Anisotropic intensity-dependent Rabi model with a Kerr term: which of two sectors lies lower

A doublet (σz = ±1, σ₊ = σ₋† = |↑⟩⟨↓|) couples to an untruncated oscillator a. In units of a's quantum,
H = a†a + 0.25σz + 0.1a†²a² + 0.1(a√(a†a)σ₊ + √(a†a)a†σ₋) + 0.2(√(a†a)a†σ₊ + a√(a†a)σ₋).
E₁ is the lowest energy among the states that H connects to |0,↓⟩ (no quanta), and E₂ the same for |0,↑⟩. Enclose E₂ − E₁.

Bounds are rounded outwards (lower ones down, upper ones up), and pivots are rounded down. Gaps come from the printed numbers.

First sector. a√(a†a)σ₊ annihilates |0,↓⟩, and √(a†a)a†σ₊ and √(a†a)a†σ₋ alternately generate |0,↓⟩, |1,↑⟩, |2,↓⟩, |3,↑⟩, |4,↓⟩, …. In this chain d(n) = ⟨n|H|n⟩ and β(n) = ⟨n−1|H|n⟩², counting sites from 0.
|2j,↓⟩: d(2j) = 2j − 0.25 + 0.1(2j)(2j−1) = 0.4j² + 1.8j − 0.25, β(2j) = 0.01(2j)².
|2j+1,↑⟩: d(2j+1) = (2j+1) + 0.25 + 0.1(2j+1)(2j) = 0.4j² + 2.2j + 1.25, β(2j+1) = 0.04(2j+1)².
Thus d = −0.25, 1.25, 1.95, 3.85, 4.95, 7.25, 8.75, 11.45, … and β = 0, 0.04, 0.04, 0.36, 0.16, 1, 0.36, 1.96, ….

Second sector. a√(a†a)σ₋ annihilates |0,↑⟩, and √(a†a)a†σ₋ and √(a†a)a†σ₊ alternately generate |0,↑⟩, |1,↓⟩, |2,↑⟩, |3,↓⟩, |4,↑⟩, ….
|2j,↑⟩: d(2j) = 2j + 0.25 + 0.1(2j)(2j−1) = 0.4j² + 1.8j + 0.25, β(2j) = 0.04(2j)².
|2j+1,↓⟩: d(2j+1) = (2j+1) − 0.25 + 0.1(2j+1)(2j) = 0.4j² + 2.2j + 0.75, β(2j+1) = 0.01(2j+1)².
Thus d = 0.25, 0.75, 2.45, 3.35, 5.45, 6.75, 9.25, 10.95, … and β = 0, 0.01, 0.16, 0.09, 0.64, 0.25, 1.44, 0.49, ….

In the first sector, ψ = (20, −3) has Σψ² = 409 and Σdψ² = −100 + 11.25 = −88.75, and the links subtract 2(60√0.04) ≥ 24, so ⟨H⟩ ≤ (−88.75 − 24)/409 ≤ −0.275. For any weight q > 0, a link can lower the energy by at most qψ(n)² + (β/q)ψ(n−1)², by a completed square. So H ≥ diag R, with R(n) = d(n) − q(n) − β(n+1)/q(n+1) and q(0) = 0. In the second sector, q(2j) = 0.8(2j) and q(2j+1) = 0.8(2j+1) give
R(2j) = 0.4j² + 1.8j + 0.25 − 0.8(2j) − 0.0125(2j+1) = 0.4j² + 0.175j + 0.2375,
R(2j+1) = 0.4j² + 2.2j + 0.75 − 0.8(2j+1) − 0.05(2j+2) = 0.4j² + 0.5j − 0.15.
Beyond site 3, R(n) ≥ R(4) = 2.1875 ≥ x = 0.226, so there the pivots of H − x, eliminated inwards by p(n) = d(n) − x − β(n+1)/p(n+1), are at least q(n). From q(4) = 3.2, rounding down:
p(3): 3.124 − 0.64/3.2 → 2.924
p(2): 2.224 − 0.09/2.924 → 2.193
p(1): 0.524 − 0.16/2.193 → 0.451
p(0): 0.024 − 0.01/0.451 → 0.001
All are positive, so E₂ ≥ 0.226 > −0.275 ≥ E₁.

Conversely, for E₂, ψ = (20, −4, 1) has Σψ² = 417 and Σdψ² = 100 + 12 + 2.45 = 114.45, and the links subtract 2(80√0.01 + 4√0.16) ≥ 19.2, so ⟨H⟩ ≤ (114.45 − 19.2)/417 ≤ 0.229. For E₁, q(2j) = 2j and q(2j+1) = 2j+1 give
R(2j) = 0.4j² + 1.8j − 0.25 − 2j − 0.04(2j+1) = 0.4j² − 0.28j − 0.29,
R(2j+1) = 0.4j² + 2.2j + 1.25 − (2j+1) − 0.01(2j+2) = 0.4j² + 0.18j + 0.23.
Beyond site 3, R(n) ≥ R(4) = 0.75 ≥ x = −0.278, and from q(4) = 4:
p(3): 4.128 − 0.16/4 → 4.088
p(2): 2.228 − 0.36/4.088 → 2.139
p(1): 1.528 − 0.04/2.139 → 1.509
p(0): 0.028 − 0.04/1.509 → 0.001
Hence 0.501 ≤ E₂ − E₁ ≤ 0.229 + 0.278 = 0.507.

With more digits, and the two gaps' sum relative to the splitting of about 0.504:
last site kept | E₁ | E₂ | both gaps/splitting | decided | time
1 | [−0.27656, −0.27620] | [0.2263, 0.2308] | 0.0096 | yes | 8 ms
2 | [−0.276534, −0.276515] | [0.227730, 0.227789] | 1.5e-4 | yes | 6 ms
3 | [−0.27652832, −0.27652818] | [0.2277406, 0.2277438] | 6.6e-6 | yes | 8 ms
So 0.5042687 ≤ E₂ − E₁ ≤ 0.5042722 from the last row, against 0.5 without the coupling. The last row's upper states have ⟨a†a⟩ ≈ 0.0176 and ⟨σz⟩ ≈ −0.965, against ⟨a†a⟩ ≈ 0.0503 and ⟨σz⟩ ≈ 0.906 (uncertified).

With the couplings scaled by λ:
λ | E₂ − E₁
0.25 | [0.500, 0.501]
0.5 | [0.501, 0.502]
0.75 | [0.503, 0.504]
1 | [0.504, 0.505]
1.25 | [0.504, 0.505]
1.5 | [0.502, 0.503]
2 | [0.483, 0.484]